Frustrating spins 1 on an 8-site fragment of the face-centred cubic lattice

All 8 sites have spin s = 1. H = Σ J Sᵢ·Sⱼ over 9 bonds:
J = 1 on 2–3, 2–5, 4–7, 6–7, 7–8
J = −1 on 1–2, 1–4, 3–5
J = x on 4–8
As x rises from 0, bound the first point x* at which the ground state's total spin changes.

Bounds are rounded outwards (lower ones down, upper ones up), and the intercepts and slopes of the states' lines are rounded up. Percentages come from the printed bounds.

Write H = A + xB. For x ≤ 0, Lieb–Mattis applies to the sublattices {1,2,4,6,8} and {3,5,7}, of spins 5×1 = 5 and 3×1 = 3, so S = 2. Let E be the lowest energy with S = 2, and F that of the other 8 sectors. Certified diagonalization (<0.1 s) gives, at x = 0:
S | multiplets | energy ≥ | slope ⟨B⟩ ≤
0 | 91 | −8.496 | −0.516
1 | 232 | −9.148 | 0.283
2 | 280 | −9.779 | 0.982
3 | 238 | −9.500 | 0.978
4 | 154 | −8.979 | 0.991
5 | 76 | −7.471 | 0.995
The 3 sectors left out have energy ≥ −4.933.

Split B into solvable pieces:
  S₄·S₈ ≥ −1×(1 + 1) = −2
So B ≥ −2. By Weyl, F ≥ −9.5 − 2x while E's state at x = 0 gives E ≤ −9.778 + 0.982x, so x* ≥ 0.278/2.982 ≥ 0.0932.

E and F are concave, so they lie above their chords and below their states' lines ⟨A⟩ + x⟨B⟩. The spin holds while one of E's lines is under F's chords, and has changed once one of F's lines is under E's chords. A coarse scan first finds the spin changed at x = 1, so start there.
x = 1: E ≥ −9.425 with line −8.563 − 0.86x, and F ≥ −9.735 (S = 0) with line −8.13 − 1.604x.
  −9.778 + 0.982x minus F's chord is −0.278 at 0 and 0.939 at 1, so x* ≥ 1×0.278/1.217 ≥ 0.22.
  −8.13 − 1.604x minus E's chord is 1.649 at 0 and −0.309 at 1, so x* ≤ 1×1.649/1.958 ≤ 0.85.
x = 0.5: E ≥ −9.307 with line −9.712 + 0.813x, and F ≥ −9.269 (S = 1) with line −8.958 − 0.621x.
  [0, 0.5] is safe: at worst, at 0.5, −9.305 < −9.269.
  −9.712 + 0.813x minus F's chord is −0.0365 at 0.5 and 0.836 at 1, so x* ≥ 0.5 + 0.5×0.0365/0.8725 ≥ 0.520.
  −8.958 − 0.621x minus E's chord is 0.0385 at 0.5 and −0.154 at 1, so x* ≤ 0.5 + 0.5×0.0385/0.1925 ≤ 0.600.
x = 0.65: E ≥ −9.224 with line −9.306 + 0.129x, and F ≥ −9.373 (S = 1) with line −8.883 − 0.751x.
  −9.712 + 0.813x minus F's chord is −0.0365 at 0.5 and 0.18945 at 0.65, so x* ≥ 0.5 + 0.15×0.0365/0.22595 ≥ 0.5242.
  −8.958 − 0.621x minus E's chord is 0.0385 at 0.5 and −0.13765 at 0.65, so x* ≤ 0.5 + 0.15×0.0385/0.17615 ≤ 0.5328.
x = 0.53: E ≥ −9.2833 with line −9.6809 + 0.7505x, and F ≥ −9.288 (S = 1) with line −8.9433 − 0.6501x.
  −9.6809 + 0.7505x minus F's chord is −0.03665 at 0.5 and 0.004865 at 0.53, so x* ≥ 0.5 + 0.03×0.03665/0.041515 ≥ 0.5264.
  −8.9433 − 0.6501x minus E's chord is 0.03865 at 0.5 and −0.004553 at 0.53, so x* ≤ 0.5 + 0.03×0.03865/0.043203 ≤ 0.5269.

So 0.5264 ≤ x* ≤ 0.5269. The width is 0.095% of the lower end, and Weyl's bound reached 18% of that end. To first order in x, S = 0 would cross at (−8.496 + 9.779)/(0.982 + 0.516) ≈ 0.856. Classical spins start to cant near 0.500. Further diagonalization finds a ground state with S = 1 at x = 0.528; S = 0 at x = 1, 1.5, 2, 3, 5 and 10.